Ground-state energy of soft matter on a line with the dome-shaped repulsion max(0, 1 − (r/1.2)²)²

Identical classical particles lie on a line at mean density 1, with the pair energy v(r) = max(0, 1 − (r/1.2)²)². They may coincide. Bound e₀, the infimum of the energy per particle e over all periodic configurations, with any cell and any number of particles in it.

Bounds are rounded outwards (lower ones down, upper ones up) after allowing for numerical error, which can move even a round value. Unless stated otherwise, gaps come from the printed bounds, and shares of the gap are rounded so that they add up.

Poisson summation gives, for any smooth and rapidly falling radial h,
e = [ĥ(0) − h(0)]/2 + ½ Σ n (v − h)(r) + ½ Σ m ĥ(k),
where n is the mean number of partners at distance r, m ≥ 0 is the Bragg intensity at |k| > 0 (1 for each reciprocal vector of a lattice), and transforms use exp(−2πik·x). The first term is Cohn and Kumar's bound if h ≤ v and ĥ ≥ 0. Numerically v̂(0) = 1.280, and v̂ dips to −0.053 at k = 0.93, so h = v isn't allowed. The evenly spaced crystal has its first Bragg shell at 1.000, and putting that at the dip would take (1.000/0.93) = 1.1 particles per site.

The best trial crystal from a wider scan, and four of its rivals, with each pair on a site costing v(0) = 1. Both v and e use the unrounded r, and e covers all shells, with the tail bounded.
crystal | per site | first three r (n) on other sites | v(r) | e, at most
evenly spaced | 1 | 1 (2), 2 (2), 3 (2) | 0.0934, 0, 0 | 0.09337
evenly spaced | 2 | 2 (4), 4 (4), 6 (4) | 0, 0, 0 | 0.501
evenly spaced | 3 | 3 (6), 6 (6), 9 (6) | 0, 0, 0 | 1.001
evenly spaced | 4 | 4 (8), 8 (8), 12 (8) | 0, 0, 0 | 1.51
evenly spaced | 5 | 5 (10), 10 (10), 15 (10) | 0, 0, 0 | 2.01

A certificate of degree 3. With x = 0.8πr² and y = πk²/0.8, the transform takes x, x², x³ times e⁻ˣ to 0.5 − y, 0.75 − 3y + y², 1.875 − 11.25y + 7.5y² − y³ times 0.8^(−1/2) e⁻ʸ. So
h = (0.9996 + 0.129x + 0.1813x² − 0.09033x³) e⁻ˣ has
ĥ = 0.8^(−1/2) (1.03070625 + 0.3433125y − 0.496175y² + 0.09033y³) e⁻ʸ.
Interval arithmetic proves h ≤ v and ĥ ≥ 0. It's nearly tight at r = 0 (v = 1.000, h = 0.9996), r = 1.1 (v = 0.02551, h = 0.02524) and k = 0.91 (ĥ = 0.00028). With ĥ(0) = 1.1524 it gives e₀ ≥ 0.076.

Higher degrees, verified in the same way, with the best of five widths. Gaps are relative to the upper bound. The shells (uncertified) are the first with a weight over 0.001 in the relaxed optimum, the cheapest n, m ≥ 0 that obey Poisson's formula to that degree. No configuration need have them.
degree | x/πr² | r (n) | k (m) | lower bound | gap | seconds (for that width)
3 | 0.8 | 0 (0.1), 1.103 (2.22) | 0.911 (2.02) | 0.0769 | 18% | 0.04
7 | 0.8 | 0 (0.1), 1.103 (2.21), 2.206 (2.21) | 0.907 (2), 1.813 (2) | 0.0780 | 16% | 0.07
15 | 0.5 | 0 (0.1), 1.103 (2.21), 2.206 (2.21) | 0.907 (2), 1.813 (2) | 0.0780 | 16% | 0.1
Degrees 27 and 41 gave no better verified bound. So 0.0780 ≤ e₀ ≤ 0.09337.

The gap, from unrounded values, shell by shell in the best trial state:
shell | n or m | share of gap
r = 1 | 2 | 40.9%
r = 2 | 2 | 6.0%
r = 3 | 2 | 4.7%
k = 1 | 2 | 48.2%
k = 2 | 2 | 0.2%
k = 3 | 2 | under 0.1%
Farther shells supply under 0.1%.

The last h also proves e₀ ≥ 0.578ρ − 0.5 at every density ρ.

The relaxed optimum ignores that particles are indivisible. Its shells, unrounded, give the count X in a random interval of length 1.1 the variance 0.003, but an integer with that mean has at least 0.09. Averaging (X − 1)(X − 2) ≥ 0 gives Yamada's condition Σ n γ(r) ≥ 0.2, where γ is the overlap of two such windows, which ends at r = 1.1. So h + λγ ≤ v adds 0.1λ to the bound. With λ ≈ 0.77 and a new h of degree 15, 0.09167 ≤ e₀ ≤ 0.09337, which closes 89% of the gap. The first shells move to r (n) = 0 (0.13), 0.988 (0.53), 1.19 (1.8), 2.289 (2.25).